A moment hierarchy for Ni₃₀ as a truncated pentagonal prism

All 30 sites are Ni²⁺ (s = 1). H = Σ J Sᵢ·Sⱼ over 45 bonds (model values, cm⁻¹):
J = 12 on 4–5, 10–11, 16–17, 22–23, 27–28
J = 10 on 1–2, 3–12, 6–30, 7–8, 9–18, 13–14, 15–24, 19–20, 21–29, 25–26
J = 8 on 1–26, 1–27, 2–3, 2–4, 3–4, 5–6, 5–7, 6–7, 8–9, 8–10, 9–10, 11–12, 11–13, 12–13, 14–15, 14–16, 15–16, 17–18, 17–19, 18–19, 20–21, 20–22, 21–22, 23–24, 23–25, 24–25, 26–27, 28–29, 28–30, 29–30
It has 2.1×10¹⁴ states and 20 site symmetries. Enclose its ground-state energy E₀.

Bounds are rounded outwards (lower ones down, upper ones up). Gaps and percentages come from the printed bounds.

Luttinger–Tisza. As a matrix, J + diag(μ) ⪰ 0 for μ = 18 on {1,2,3,6,7,8,9,12,13,14,15,18,19,20,21,24,25,26,29,30} and 20 on {4,5,10,11,16,17,22,23,27,28}. Then H + ½Σ μSᵢ² is a sum of squares, and E₀ ≥ −½Σ μ s(s+1) = −½(20×18×2 + 10×20×2) ≥ −560.00. With s² instead, unentangled states have ⟨H⟩ ≥ −280.00.

Or split H into solvable pieces and their symmetry images, and add up the minima. S(A) sums the spins on the sites A:
  4 S₁·S(2,26,27) ≥ −4×1×(3 + 1) = −16 [20 images]
  S₁·S(2,27) ≥ −1×(2 + 1) = −3 [20 images]
  3 S₄·S(2,5) ≥ −3×1×(2 + 1) = −9 [20 images]
Pairs in several pieces get their full J: 2×4 + 2×1 = 10 on 1–2; 2×4 = 8 on 1–26; 4 + 3 + 1 = 8 on 1–27; 4×3 = 12 on 4–5 (and pairs equivalent by symmetry). So E₀ ≥ −20×16 − 20×3 − 20×9 = −560.

Singlets on 1–2, 3–12, 4–5, 6–30, 7–8, 9–18, 10–11, 13–14, 15–24, 16–17, 19–20, 21–29, 22–23, 25–26, 27–28 give E₀ ≤ −10×20 − 5×24 = −320.

Matrix-product states of spin 0 keeping 10, 30, 100 and 300 multiplets (51 s) certify E₀ ≤ −367.56, −392.19, −402.88 and −403.46. From below, minimize ⟨H⟩ over moments that obey ⟨O†O⟩ ≥ 0 for O in a growing span of operators, and two commutator conditions that any ground state meets. Quadratics are Sᵢ·Sⱼ, Sᵢ×Sⱼ and the symmetric traceless tensors SᵢᵃSⱼᵇ (also with i = j). Gaps are relative to the best trial energy, −403.46:
  the identity and the 30 spins, which is Luttinger–Tisza with the best μ (30 moments, <0.1 s): E₀ ≥ −560.00, gap 39%
  + quadratics on the 45 bonds (303 moments, 0.3 s): E₀ ≥ −427.73, gap 6.0%
  + quadratics on 105 pairs within distance 2 (995 moments, 3 s): E₀ ≥ −420.65, gap 4.3%
  + ⟨[H, Sᵢ·Sⱼ×Sₖ]⟩ = 0 on connected sites (995 moments, 2 s): no gain at this precision
  + ⟨[O†, [H, O]]⟩ ≥ 0 on bonds (995 moments, 3 s): E₀ ≥ −419.65, gap 4.0%
  + Sᵢ(Sⱼ·Sₖ) and Sᵢ·Sⱼ×Sₖ on connected sites (3994 moments, 44 s): E₀ ≥ −409.40, gap 1.5%
So −13.647 ≤ E₀/30 ≤ −13.448. Entanglement gains at least −280 + 403.46 = 123.46 cm⁻¹, and the enclosure's width, 5.94, is 4.8% of that.

The quadratics gain 139.35 in reaching −420.65. That bound falls to −423.97 (2% of the gain lost) without Sᵢ·Sⱼ, falls to −497.02 (55% of the gain lost) without Sᵢ×Sⱼ and barely changes without the tensors.

Uncertified mean ⟨Sᵢ·Sⱼ⟩ in the last relaxation (trial state in brackets), for 145 of the 435 pairs:
  distance 1: −1.641 (−1.665) on 10 pairs like 1–2, −0.675 (−0.614) on 10 pairs like 1–26, −0.560 (−0.534) on 20 pairs like 1–27, −1.695 (−1.709) on 5 pairs like 4–5
  distance 2: 0.474 (0.454) on 20 pairs like 1–3, 0.411 (0.402) on 20 pairs like 1–4, 0.414 (0.409) on 20 pairs like 1–28
  distance 3: −0.413 (−0.412) on 20 pairs like 1–5
  distance 4: 0.516 (0.282) on 10 pairs like 1–6
  distance 5: 0.165 (−0.027) on 10 pairs like 1–8
The pieces' gap of 39% arises as the trial state's unrounded correlations give 4 S₁·S(2,26,27) ≈ −11.2 against −16, S₁·S(2,27) ≈ −2.20 against −3 and 3 S₄·S(2,5) ≈ −6.7 against −9.

With ⟨H⟩ at most the trial energy, quadratics and commutators certify that in any ground state ⟨Sᵢ·Sⱼ⟩, averaged over the 20 pairs like 1–27, is in [−1.018, −0.207], out of [−2, 1]. Likewise S(S+1) ≤ 27, so the total spin is at most 4.